The monomer–dimer gas on the face-centred cubic lattice with two types of bond

The infinite face-centred cubic lattice has a site at each integer (r₁,r₂,r₃). Sites that differ by (1,0,0), (0,1,0), (0,0,1), (1,−1,0) or (1,0,−1) share a bond of type 1, and those that differ by (0,1,−1) share a bond of type 2. Dimers cover bonds, no two sharing a site, with activity z on type 1 and 2z on type 2, where z = 1. Bound the pressure p = lim (ln Z)/N per site.

Bounds are rounded outwards (lower ones down, upper ones up), and the gaps between them come from the printed numbers.

By Heilmann–Lieb the matching polynomial's roots are real, with squares x ≤ 4×13 = 52, as a path continues along bonds of total weight at most 13. So p is the mean of g(x) = ½ ln(1 + x), whose derivatives alternate in sign. By Godsil, ⟨xᵏ⟩ counts closed walks of length 2k on the tree of self-avoiding paths, each outward step weighted by its activity over z.

From any site, the paths of 1, 2, … steps weigh 14, 178, 2194, 26610, and the closed walks of 2, 4, … steps 14, 14² + 10×13 + 2×2×12 = 374, 14³ + 2×14×178 + 10×13² + 2×2×12² + 2194 = 12188, then 438110 and 16696204.
With eight rings of 3 bonds per cell, of total weight 12, the mean first departs from that on the tree of all non-reversing paths at k = 3: 12260 − 6×12 = 12188.

For k = 0, 1, …, the moments mₖ = ⟨xᵏ⟩ begin 1, 14, 374, 12188, 438110, 16696204, 661435652, 26935735736. The means of (52 − x)xᵏ begin 38, 354, 7260, 195666, 6085516, 206766956.

A Gauss, Radau or Lobatto rule replaces the spectrum by a few weighted nodes with the same moments up to order K, fixing none, one or both ends of x's range as nodes. The others are the roots of a polynomial that is orthogonal under the weight which vanishes at those ends. The rule integrates a Hermite interpolant of g, whose remainder has one sign, so rules with a node at 0 give lower bounds and the others upper bounds.
K = 1: Lobatto gives (19/26) g(0) + (7/26) g(52), so p ≥ 0.534.
   Gauss gives g(14), so p ≤ 1.355.
K = 2: Radau gives (89/187) g(0) + (98/187) g(187/7), so p ≥ 0.870.
   Radau gives (722/811) g(177/19) + (89/811) g(52) ≈ 1.039 + 0.218, so p ≤ 1.257.
K = 3: Lobatto gives 0.3988 g(0) + 0.5481 g(1210/59) + 0.05306 g(52) ≈ 0 + 0.841 + 0.105, so p ≥ 0.946.
   Gauss, from the roots of 89x² − 3476x + 15378, gives 0.69139 g(5.0865) + 0.3086 g(33.97) ≈ 0.6244 + 0.5485, so p ≤ 1.173.
K = 4: Radau, from the roots of 2563x² − 131269x + 1275483, gives 0.3107 g(0) + 0.4899 g(13.03) + 0.19944 g(38.184) ≈ 0 + 0.6470 + 0.3658, so p ≥ 1.012.
   Radau, from the roots of 12547x² − 405439x + 1379847, gives 0.6144 g(3.866) + 0.3577 g(28.45) + 0.02786 g(52) ≈ 0.4861 + 0.6050 + 0.0553, so p ≤ 1.147.
K = 5: Lobatto, from the roots of x² − 44.313x + 356.06, gives 0.2756 g(0) + 0.4624 g(10.54) + 0.2467 g(33.77) + 0.01526 g(52) ≈ 0 + 0.5655 + 0.4377 + 0.0303, so p ≥ 1.033.
   Gauss, from the roots of 1188837x³ − 75259430x² + 1152897833x − 2483088198, gives 0.5079 g(2.566) + 0.3540 g(19.96) + 0.1381 g(40.78) ≈ 0.323 + 0.539 + 0.258, so p ≤ 1.120.

Gaps are relative to the last row's midpoint, p ≈ 1.08.
K | p ≥ | p ≤ | gap/p
6 | 1.054 | 1.110 | 5.2%
7 | 1.062 | 1.099 | 3.4%
These rules and 7 exact moments took 0.9 s. The Mayer series begins 7 − 187/2 + 6094/3 − 219055/4 ≈ −52819, with growing terms. Over a range of z, K = 7 gives:
z | p ≥ | p ≤
1/4 | 0.6013 | 0.6048
1/2 | 0.820 | 0.834
1 | 1.062 | 1.099
2 | 1.318 | 1.394
4 | 1.583 | 1.710
10 | 1.939 | 2.148

The covered share of the sites is ρ = ⟨zx/(1 + zx)⟩. Its derivatives in x alternate too, and the rules without the top node are Padé approximants. These are the first few.
ρ ≤ 14z/(1 + 14z) ≤ 0.9334
ρ ≥ 98z/(7 + 187z) ≥ 0.5051
ρ ≤ (1246z + 15378z²)/(89 + 3476z + 15378z²) ≤ 0.8776
ρ ≥ (35882z + 879204z²)/(2563 + 131269z + 1275483z²) ≥ 0.6493
K = 7 gives 0.722 ≤ ρ ≤ 0.812. The Bethe approximation, which ignores rings, gives p ≈ 1.0839, and that is not excluded by the bounds.